A ground-state bootstrap for a spin-½ chain with XIZ, XX and ZX terms

Each site n ∈ ℤ has a spin ½, with Pauli matrices Xₙ, Yₙ, Zₙ, and

H = Σₙ [XₙZₙ₊₂ − 0.5 XₙXₙ₊₁ − ZₙXₙ₊₁].

Without a trial state, bound ⟨XₙXₙ₊₁⟩ and the energy per site, e, in every translation-invariant ground state.

Bounds are rounded outwards (lower ones down, upper ones up). Widths and percentages come from the printed bounds.

A ground state is stationary and no local operator A can lower its energy, so ⟨[H, A]⟩ = 0 and ⟨A†[H, A]⟩ ≥ 0. Here

[H, Xₙ] = 2i(−YₙXₙ₊₁ + Xₙ₋₂Yₙ),
[H, Yₙ] = 2i(−0.5Xₙ₋₁Zₙ − Zₙ₋₁Zₙ + XₙXₙ₊₁ − 0.5ZₙXₙ₊₁ − Xₙ₋₂Xₙ + ZₙZₙ₊₂),
[H, Zₙ] = 2i(0.5Xₙ₋₁Yₙ + Zₙ₋₁Yₙ + 0.5YₙXₙ₊₁ − YₙZₙ₊₂).

A semidefinite program over locally translation-invariant density matrices on four spins gives only ⟨XₙXₙ₊₁⟩ ≥ −1. Each line adds one equation, or the real part of one inequality, rescaled and with its strings translated to the origin. It was picked for its gain and brevity, from up to 12 violated ones tried at that step. Its value at the previous optimum and the program's new bound follow.
- A = X₂ − Z₂ + iX₁Y₂: ⟨10X₁X₂ + X₁Z₂ + 7Z₁X₂ + 2Z₁Z₂ − 8X₁X₃ − 10X₁Z₃ − 2Z₁Z₃ + 4X₁Z₄⟩ ≥ 2 (was −18.00), and now ⟨XₙXₙ₊₁⟩ ≥ −0.565.
- A = Y₁: ⟨2X₁X₂ − X₁Z₂ − Z₁X₂ − 2Z₁Z₂ − 2X₁X₃ + 2Z₁Z₃⟩ = 0 (was −2.31), and now ⟨XₙXₙ₊₁⟩ ≥ −0.487.
- A = X₁ + Z₂ + iY₁X₂: ⟨2X₁X₂ − 2X₁Z₂ + 2Y₁Y₂ + 5Z₁X₂ + Z₁Z₂ − 5X₁Z₃ + 2X₁X₄⟩ ≥ 2 (was 0.88), and now ⟨XₙXₙ₊₁⟩ ≥ −0.430.
- A = Z₁Y₂X₃: ⟨Z₁Z₂ − X₁Y₂Y₃X₄ + 2X₁Z₂X₃X₄ − 2Z₁Z₂X₃Z₄⟩ = 0 (was −0.47), and now ⟨XₙXₙ₊₁⟩ ≥ −0.426.

Starting afresh from e ≤ 1.428:
- A = X₁ − Z₁ + 2iY₁X₂: ⟨12X₁X₂ + 9X₁Z₂ + 29Z₁X₂ + 2Z₁Z₂ − 6X₁X₃ − 28X₁Z₃ − 8Z₁X₃ − 2Z₁Z₃ + 8X₁X₄⟩ ≥ 12 (was −56.38), and now e ≤ −0.008.
- A = 2Z₂ − iX₁Y₂ − iZ₁Y₂: ⟨14X₁X₂ − X₁Z₂ + 17Z₁X₂ − 2Z₁Z₂ − 2X₁X₃ − 20X₁Z₃ − 4Z₁X₃ + 2Z₁Z₃ + 8X₁Z₄ + 8Z₁Z₄⟩ ≥ 12 (was −3.36), and now e ≤ −0.109.
- A = X₁Z₂ + Y₁Y₂ − Z₁Z₂: ⟨4X₁X₂ − 3X₁Z₂ + 7Z₁X₂ + 2Z₁Z₂ + 2X₁X₃ − 16X₁Z₃ + 6Z₁X₃ − 2Z₁Z₃ − 4X₁X₄ − 4X₁Z₄ − 4Z₁Z₄⟩ ≥ 0 (was −7.28), and now e ≤ −0.184.
No short condition was found that clearly improves ⟨XₙXₙ₊₁⟩ ≤ 1.

The state may be averaged over complex conjugation and over the Pauli strings that commute with H, which settles many equations. With the remaining ones that fit the window (for single strings A within it), and the inequalities of all A on k adjacent spins, the bounds are as follows. Widths are those of e, relative to the estimate |e| ≈ 1.22751 from the trial state below.

spins | k | equations | ⟨XₙXₙ₊₁⟩ | e | width / |e| | time
3 | 1 | 1 | −0.490 to 1 | −1.408 to 0.001 | 115% | 0.07 s
4 | 2 | 2 | −0.381 to 1 | −1.402 to −0.370 | 84% | 0.1 s
5 | 3 | 16 | −0.241 to 0.753 | −1.272 to −0.621 | 53% | 0.6 s
6 | 3 | 57 | −0.225 to 0.708 | −1.2570 to −0.641 | 50% | 8 s

A matrix-product state of bond dimension 32 has ⟨XₙXₙ₊₁⟩ = 0.3627 and proves e ≤ −1.22751. On six spins:

conditions | ⟨XₙXₙ₊₁⟩
equations only | −0.576 to 1
equations, k = 1 | −0.319 to 1
equations, k = 2 | −0.267 to 1
equations, k = 3 | −0.225 to 0.708
e ≤ −1.22751 only | 0.169 to 0.497
equations, k = 3, e ≤ −1.22751 | 0.237 to 0.455

The interval from commutators, of width 0.933, is 2.8 times wider than the one from the trial energy, of width 0.328. On six spins positivity alone gives e ≥ −1.2694, and commutators raise that to −1.2570, closing about 30% of its gap to −1.22751. Without a trial state, the best bounds are −0.225 ≤ ⟨XₙXₙ₊₁⟩ ≤ 0.708 and −1.2570 ≤ e ≤ −0.641. They come from the first table's row for six spins. The programs' certificates are not printed.